Ground state of 15 particles with the Yukawa repulsion exp(−r)/r on a spherical cap

15 identical classical particles lie on the part z ≥ 1/2 of the sphere ρ² + z² = 1 (ρ is the distance from the z axis). Each of the 105 pairs adds v = exp(−r)/r, with r the straight-line distance. Enclose the lowest energy E₀ over all configurations.

Bounds, including the cost of any other n, are rounded outwards (lower ones down, upper ones up). Gaps come from the printed bounds.

The tangent in r² at r = 1.27 gives v ≥ 0.4721 − 0.15561r² (rounded outwards). All points lie in a ball of squared radius 0.75, so Σ_pairs r² ≤ 168.75, and E₀ ≥ 23.3. A regular 15-gon at ρ = 0.86 has the distances 0.358, 0.7, 1.011, 1.278, 1.49, 1.636, 1.711. Unrounded, they give v = 1.9556, 0.71012, 0.35990, 0.21791, 0.15137, 0.11908, 0.10567, so E₀ ≤ 54.30.

The best of 600 numerical descents (point group C3v), with its particles grouped by place on the meridian, and with distances and energies from the unrounded positions:
particles | ρ | z | azimuths φ (°) | nearest r | Σv within
3 | 0.376 | 0.926 | 45 165 285 | 0.652 | 2.396673
12 | 0.866 | 0.5 | 0 30 60 90 120 150 180 210 240 270 300 330 | 0.44 to 0.45 | 29.552390
Pairs between rows add 14.977539. The total, verified and rounded up, gives E₀ ≤ 46.9267.

Let K(x, x′) = Σ_m K_m(s, s′) cos m(φ − φ′), s being the place on the meridian. If each K_m is a positive semidefinite form in a few functions of s, then Σ_ij K, with i = j included, is a sum of squares. Subtracting it and sharing the one-body terms among the pairs gives E₀ ≥ 105 min [v − 2K(x, x′) + W(x) + W(x′)] with W = −K(x, x)/14. With functions adapted to the trial configuration above, a semidefinite program picks K at sampled positions, and the minimum is then bounded rigorously on small cells that cover all positions. Its dual, the relaxed optimum, is a pair distribution that no configuration need have. The table gives its (uncertified) particle count and mean z in zones cut midway between the rows above, omitting zones with under 0.01 and merging neighbours whose means nearly coincide. Gaps are relative to 15a|v′(a)| = 31.0, with a = 0.448 the median nearest distance.
functions for m = 0, 1, … | relaxed optimum | lower bound | gap | seconds
3 2 1 | 15 at 0.5 | 32.7 | 46% | 4.0
4 2 2 1 1 1 | 2.53 at 0.93, 12.47 at 0.5 | 44.03 | 9.3% | 4.3
5 4 3 3 2 2 1 1 | 3.01 at 0.93, 11.99 at 0.5 | 46.350 | 1.9% | 5.0
7 5 5 4 4 3 3 2 2 2 1 1 1 | 3.43 at 0.91, 11.57 at 0.5 | 46.8451 | 0.26% | 6.3
9 8 7 6 6 6 5 5 4 4 3 3 2 2 1 1 1 | 3.42 at 0.91, 11.58 at 0.5 | 46.8508 | 0.24% | 7.7

A harmonic costs nothing on a thin ring where its own sum vanishes. On the trial's largest row, the unrounded angles give Σ_ij cos m(φ − φ′) = 0, 0, 0.01, 0, 0, 0.0003, 0, 0, 0.08, 0, 0, 143.7, 0, 0 for m = 1 to 14. Of the best kernel's gap of 0.0759 (with shares from unrounded values), 49% is the trial's Σ_ij K, led by m = 0 (34%) and m = 6 (12%). Passing from sampled positions to whole cells loses 6%, and the rest is pairs above the minimum.

The number n of particles with z > cos(11π/48) ≈ 0.752 is 3 in the trial and 3.42 in the best kernel's relaxed optimum. Once n is fixed, pairs with two, one or no particles there can have separate minima. For n = 3 a new kernel gives 3 × 0.280901 + 36 × 0.4424485 + 66 × 0.4567967 ≥ 46.9194. One more kernel is made for n = 0 to 2 together and one for n = 4 to 15 together (16 s in all), and each n takes the best bound from any kernel, the earlier ones included:
n | E, at least
0 | 48.7996
1 | 48.4240
2 | 47.7133
3 | 46.9194
4 | 46.9484
5 | 47.3487
6 to 15 | 47.7728
Every ground state thus has n = 3, and any other n costs at least 0.021 more. In all, 46.9194 ≤ E₀ ≤ 46.9267, a gap of 0.024% against the tangent's 76%.